A trapped particle with a non-parabolic dispersion

(a) A particle on the line has the energy K + 4x², with ħ = 1 and K = 8p⁴ − 8p³ − 2p, where p is its momentum. Enclose its lowest level, written 4E₀.
(b) As in (a), with K = 8p⁴ − 8p³ − 8p.
(c) As in (a), with K = 8p⁴ − 8p³ − 36p.

Bounds are rounded outwards (lower ones down, upper ones up). Gaps and percentages come from the rounded numbers as printed.

(a) In momentum space the trap acts as the kinetic energy and K as the potential. Renaming p as x and dividing by 4 gives H = −d²/dx² + V. Here V = 2x⁴ − 2x³ − x/2.

For real W(x), integrating ‖ψ′ + Wψ‖² by parts gives H = A†A + U, with A = d/dx + W and U = V + W′ − W². As A†A ≥ 0, E₀ ≥ inf U, and a number lies under U if the difference can be written with no negative term.

With W = ax², U = (2 − a²)x⁴ − 2x³ + (2a − 1/2)x, and inf U is largest near a = 0.397. For W = x²/2,
  W′ = x and W² = x⁴/4
  U = 7x⁴/4 − 2x³ + x/2
  U + 1/8 = 7x⁴/4 − 2x³ + x/2 + 1/8 = (7/4)(x² − 4x/7 − 1/4)² + 17x²/56 + 1/64 ≥ 0
so E₀ ≥ −1/8 > −0.13.

With W = bx + a, U = 2x⁴ − 2x³ − b²x² − (2ab + 1/2)x + b − a², and inf U is largest near a = −0.614 and b = 1.15. For W = 6x/5 − 3/5,
  W′ = 6/5 and W² = 36x²/25 − 36x/25 + 9/25
  U = 2x⁴ − 2x³ − 36x²/25 + 47x/50 + 21/25
  U − 13/40 = 2x⁴ − 2x³ − 36x²/25 + 47x/50 + 103/200 = 2(x² − x/2 − 1/2)² + (3/50)(x − 1/2)² ≥ 0
so E₀ ≥ 13/40 > 0.32.

Upper bound. The mean energy of any trial state is at least E₀. Take ψ = φ = e^(−5(x − 1/3)²/6), so that ψ′/φ = 5/9 − 5x/3. Averaging over the normalized φ², x is Gaussian with mean 1/3 and variance 3/10, so ⟨x⟩ = 1/3, ⟨x²⟩ = 37/90, ⟨x³⟩ = 91/270 and ⟨x⁴⟩ = 3907/8100. Then
  kinetic = ⟨25x²/9 − 50x/27 + 25/81⟩ = 185/162 − 50/81 + 25/81 = 5/6
  potential = ⟨2x⁴ − 2x³ − x/2⟩ = 3907/4050 − 91/135 − 1/6 = 251/2025
and E₀ ≤ 5/6 + 251/2025 = 3877/4050 < 0.96.

So 0.32 ≤ E₀ ≤ 0.96, a gap of 42% of the zero-point energy (1.51). Numerically (uncertified) E₀ ≈ 0.905. On the same scale the lower bounds −0.13 and 0.32 miss it by 69% and 39%, and the upper by 3.6%.

(b) Here V = 2x⁴ − 2x³ − 2x.

With W = ax², U = (2 − a²)x⁴ − 2x³ + (2a − 2)x, and inf U is largest near a = 0.739. For W = x²/2,
  W′ = x and W² = x⁴/4
  U = 7x⁴/4 − 2x³ − x
  U + 5/4 = 7x⁴/4 − 2x³ − x + 5/4 = (x − 1)²[(7/4)(x + 3/7)² + 13/14] ≥ 0
so E₀ ≥ −5/4 = −1.25.

With W = bx² + a, U = (2 − b²)x⁴ − 2x³ − 2abx² + (2b − 2)x − a², and inf U is largest near a = −0.488 and b = 1.04. For W = x² − 1/2,
  W′ = 2x and W² = x⁴ − x² + 1/4
  U = x⁴ − 2x³ + x² − 1/4
  U + 1/4 = x⁴ − 2x³ + x² = x²(x − 1)² ≥ 0
so E₀ ≥ −1/4 = −0.25.

Upper bound. Take ψ = φ = e^(−(x − 2/3)²), so that ψ′/φ = 4/3 − 2x. Averaging over the normalized φ², x is Gaussian with mean 2/3 and variance 1/4, so ⟨x⟩ = 2/3, ⟨x²⟩ = 25/36, ⟨x³⟩ = 43/54 and ⟨x⁴⟩ = 1363/1296. Then
  kinetic = ⟨4x² − 16x/3 + 16/9⟩ = 25/9 − 32/9 + 16/9 = 1
  potential = ⟨2x⁴ − 2x³ − 2x⟩ = 1363/648 − 43/27 − 4/3 = −533/648
and E₀ ≤ 1 − 533/648 = 115/648 < 0.18.

A more flexible state does better. Take ψ = (1 − 3x/8)φ with φ = e^(−3(x − 1)²/4), so that ψ′/φ = 9x²/16 − 33x/16 + 9/8. Averaging over the normalized φ², x is Gaussian with mean 1 and variance 1/3, so ⟨x⟩ = 1, ⟨x²⟩ = 4/3, ⟨x³⟩ = 2, ⟨x⁴⟩ = 10/3, ⟨x⁵⟩ = 6 and ⟨x⁶⟩ = 104/9. Then
  norm = ⟨9x²/64 − 3x/4 + 1⟩ = 3/16 − 3/4 + 1 = 7/16
  kinetic = ⟨81x⁴/256 − 297x³/128 + 1413x²/256 − 297x/64 + 81/64⟩ = 135/128 − 297/64 + 471/64 − 297/64 + 81/64 = 51/128
  potential = ⟨9x⁶/32 − 57x⁵/32 + 7x⁴/2 − 73x³/32 + 3x²/2 − 2x⟩ = 13/4 − 171/16 + 35/3 − 73/16 + 2 − 2 = −1/3
and E₀ ≤ (51/128 − 1/3)/(7/16) = 25/168 < 0.15.

So −0.25 ≤ E₀ ≤ 0.15, a gap of 19% of the zero-point energy (2.10). Numerically (uncertified) E₀ ≈ 0.104. On the same scale the lower bounds −1.25 and −0.25 miss it by 64% and 17%, and the upper bounds 0.18 and 0.15 by 3.6% and 2.2%.

(c) Here V = 2x⁴ − 2x³ − 9x.

With W = ax², U = (2 − a²)x⁴ − 2x³ + (2a − 9)x, and inf U is largest near a = 0.376. For W = x²/2,
  W′ = x and W² = x⁴/4
  U = 7x⁴/4 − 2x³ − 8x
  U + 10 = 7x⁴/4 − 2x³ − 8x + 10 = (7/4)(x² − 4x/7 − 5/4)² + (213/56)(x − 98/71)² + 87/4544 ≥ 0
so E₀ ≥ −10.

With W = bx² + a, U = (2 − b²)x⁴ − 2x³ − 2abx² + (2b − 9)x − a², and inf U is largest near a = −2.09 and b = 1.32. For W = 21x²/16 − 33/16,
  W′ = 21x/8 and W² = 441x⁴/256 − 693x²/128 + 1089/256
  U = 71x⁴/256 − 2x³ + 693x²/128 − 51x/8 − 1089/256
  U + 7 = (71/256)(x² − 256x/71 + 3)² + (9/64)(x − 4/3)² + 17x²/4544 ≥ 0
so E₀ ≥ −7.

With W = kx² + bx + a, U = (2 − k²)x⁴ − (2bk + 2)x³ − (2ak + b²)x² + (−2ab + 2k − 9)x + b − a², and inf U is largest near a = −2.50, b = 0.496 and k = 1.16. For W = 29x²/25 + x/2 − 5/2,
  W′ = 58x/25 + 1/2 and W² = 841x⁴/625 + 29x³/25 − 111x²/20 − 5x/2 + 25/4
  U = 409x⁴/625 − 79x³/25 + 111x²/20 − 209x/50 − 23/4
  U + 1861/270 = (x − 5/6)²[(409/625)(x − 1940/1227)² + 8269/920250] + (2/1125)(x − 5/12)² ≥ 0
so E₀ ≥ −1861/270 > −6.893.

Upper bound. Take ψ = φ = e^(−7(x − 5/4)²/4), so that ψ′/φ = 35/8 − 7x/2. Averaging over the normalized φ², x is Gaussian with mean 5/4 and variance 1/7, so ⟨x⟩ = 5/4, ⟨x²⟩ = 191/112, ⟨x³⟩ = 1115/448 and ⟨x⁴⟩ = 48193/12544. Then
  kinetic = ⟨49x²/4 − 245x/8 + 1225/64⟩ = 1337/64 − 1225/32 + 1225/64 = 7/4
  potential = ⟨2x⁴ − 2x³ − 9x⟩ = 48193/6272 − 1115/224 − 45/4 = −53587/6272
and E₀ ≤ 7/4 − 53587/6272 = −42611/6272 < −6.793.

A more flexible state does better. Take ψ = (1 − 3x/8)φ with φ = e^(−3(x − 3/2)²/2), so that ψ′/φ = 9x²/8 − 75x/16 + 33/8. Averaging over the normalized φ², x is Gaussian with mean 3/2 and variance 1/6, so ⟨x⟩ = 3/2, ⟨x²⟩ = 29/12, ⟨x³⟩ = 33/8, ⟨x⁴⟩ = 355/48, ⟨x⁵⟩ = 443/32 and ⟨x⁶⟩ = 15511/576. Then
  norm = ⟨9x²/64 − 3x/4 + 1⟩ = 87/256 − 9/8 + 1 = 55/256
  kinetic = ⟨81x⁴/64 − 675x³/64 + 8001x²/256 − 2475x/64 + 1089/64⟩ = 9585/1024 − 22275/512 + 77343/1024 − 7425/128 + 1089/64 = 201/512
  potential = ⟨9x⁶/32 − 57x⁵/32 + 7x⁴/2 − 209x³/64 + 27x²/4 − 9x⟩ = 15511/2048 − 25251/1024 + 2485/96 − 6897/512 + 261/16 − 27/2 = −11417/6144
and E₀ ≤ (201/512 − 11417/6144)/(55/256) = −1801/264 < −6.821.

So −6.893 ≤ E₀ ≤ −6.821, a gap of 2.0% of the zero-point energy (3.57). Numerically (uncertified) E₀ ≈ −6.8540. On the same scale the lower bounds −10.000, −7.000 and −6.893 miss it by 88%, 4.1% and 1.1%, and the upper bounds −6.793 and −6.821 by 1.7% and 0.92%.